Lower bounds from smaller clusters, for charges (−1, +3, −3, +1) of masses (10, 2, 2, 1)

Four point charges move in continuous three-dimensional space, with H = Σ pᵢ²/2mᵢ + Σᵢ<ⱼ qᵢqⱼ/rᵢⱼ and ħ = 1. Particles 1 to 4 have charges −1, +3, −3, +1 and masses 10, 2, 2, 1. E is the bottom of the spectrum, at zero total momentum. Labels such as 12 name groups of particles. Bound E by splitting H.

Bounds are rounded outwards (lower ones down, upper ones up). Gaps, and percentages of them, come from the printed numbers.

If H is split into pieces, E is at least the sum of their ground energies. An attraction −g/r with kinetic energy νk²/2, where the momentum k is conjugate to the separation, has the ground energy −g²/(2ν). An isolated pair has ν = 1/mᵢ + 1/mⱼ:
attracting pairs | g | ν | energy alone
12 | 3 | 0.6 | −7.5
14 | 1 | 1.1 | −5/11
23 | 9 | 1 | −40.5
34 | 3 | 1.5 | −3

Drop the repulsions (13, 24) and divide each particle's kinetic energy equally among its attractions. Rounded down, the pairs get ν₁₂ = 0.3; ν₁₄ = 0.55; ν₂₃ = 0.5; ν₃₄ = 0.75, so E ≥ −½[9/0.3 + 1/0.55 + 81/0.5 + 9/0.75] ≥ −102.91. Better, particle 1 gives all to 12; 2 gives 0.35 to 12 and 0.65 to 23; 3 gives all to 23; 4 gives 0.25 to 14 and 0.75 to 34. Then ν₁₂ = 0.275; ν₁₄ = 0.25; ν₂₃ = 0.825; ν₃₄ = 0.75, and E ≥ −½[9/0.275 + 1/0.25 + 81/0.825 + 9/0.75] ≥ −73.46.

At zero total momentum p₁ can be eliminated, and any combination Σcₙpₙ with cⱼ − cᵢ = 1 (and c₁ = 0) is conjugate to the separation of i and j. A semidefinite program picks
k₁₂ = p₂ + 0.761p₃ + 0.398p₄, ν₁₂ = 0.426
k₁₄ = 0.084p₂ + 0.095p₃ + p₄, ν₁₄ = 0.309
k₂₃ = −0.414p₂ + 0.586p₃ + 0.088p₄, ν₂₃ = 0.972
k₃₄ = −0.073p₂ − 0.132p₃ + 0.868p₄, ν₃₄ = 0.948
To three decimals, Σνk² is 0.6p₂² + 0.6p₃² + 1.098p₄² + 0.2p₂·p₃ + 0.2p₂·p₄ + 0.2p₃·p₄, and twice the kinetic energy is 0.6p₂² + 0.6p₃² + 1.1p₄² + 0.2p₂·p₃ + 0.2p₂·p₄ + 0.2p₃·p₄. Unrounded, the latter minus the former is positive semidefinite. So E ≥ −½[9/0.426 + 1/0.309 + 81/0.972 + 9/0.948] ≥ −58.60.

A triple can also keep part of a repulsion. Each takes a positive part of the kinetic form, which fixes its three ν (rounded here, with their shares of the isolated values; the rest of each is spent in triples that lack that pair). Its energy is at least inf (hφ)/φ for its Hamiltonian h and any φ > 0 (Barta). Here log φ is a polynomial of 255 terms in compactified distances, and Bernstein expansions verify the infimum. With optimized shares:
124: potential −0.2/r₁₄, with ν₁₂ = 0.0020 (0.33%), ν₁₄ = 0.2200 (20%), ν₂₄ = 0.1798 (12%). With one attraction only, the hydrogenic formula in the unrounded ν puts it above −0.0910.
123: potential −3/r₁₂ − 4.32/r₂₃ + 3/r₁₃, with ν₁₂ = 0.4636 (77%), ν₂₃ = 0.4800 (48%), ν₁₃ = 0.1333 (22%). Its pair 23 alone would have −19.44, and the triple is above −19.497.
234: potential −4.68/r₂₃ − 3/r₃₄ + 3/r₂₄, with ν₂₃ = 0.5200 (52%), ν₃₄ = 0.4668 (31%), ν₂₄ = 0.1326 (8.8%). Its pair 23 alone would have −21.06, and the triple is above −21.123.
134: potential −0.8/r₁₄, with ν₁₄ = 0.8799 (80%), ν₃₄ = 0.7215 (48%), ν₁₃ = 0.0079 (1.3%). With one attraction only, the hydrogenic formula in the unrounded ν puts it above −0.364.
So E ≥ −0.0910 − 19.497 − 21.123 − 0.364 ≥ −41.08.

From above, the separately calculated fragments 14 + 23 give E ≤ −40.95, which 200 correlated Gaussians don't improve. Relative to that energy:
pieces | E ≥ | gap | seconds
pairs, equal shares | −102.91 | 151% | –
pairs, tuned shares | −73.46 | 79% | –
pairs, mixed momenta | −58.60 | 43% | 0.03
triples | −41.08 | 0.32% | 66
Thus −41.08 ≤ E ≤ −40.95, from the row for triples. Triples close 99% of the gap that pairs leave.

The rest is uncertified. The triples' own trial energies add up to −40.96, so up to about 92% of their gap comes from bounding them, and the rest from the splitting. With the repulsions dropped, the best triples would give about −57.8. The last column is the loss, relative to |E|, of the best splitting without that triple and its copies.
triple | loss without it
124 | under 0.5%
123 | 27%
234 | 9.0%
134 | under 0.5%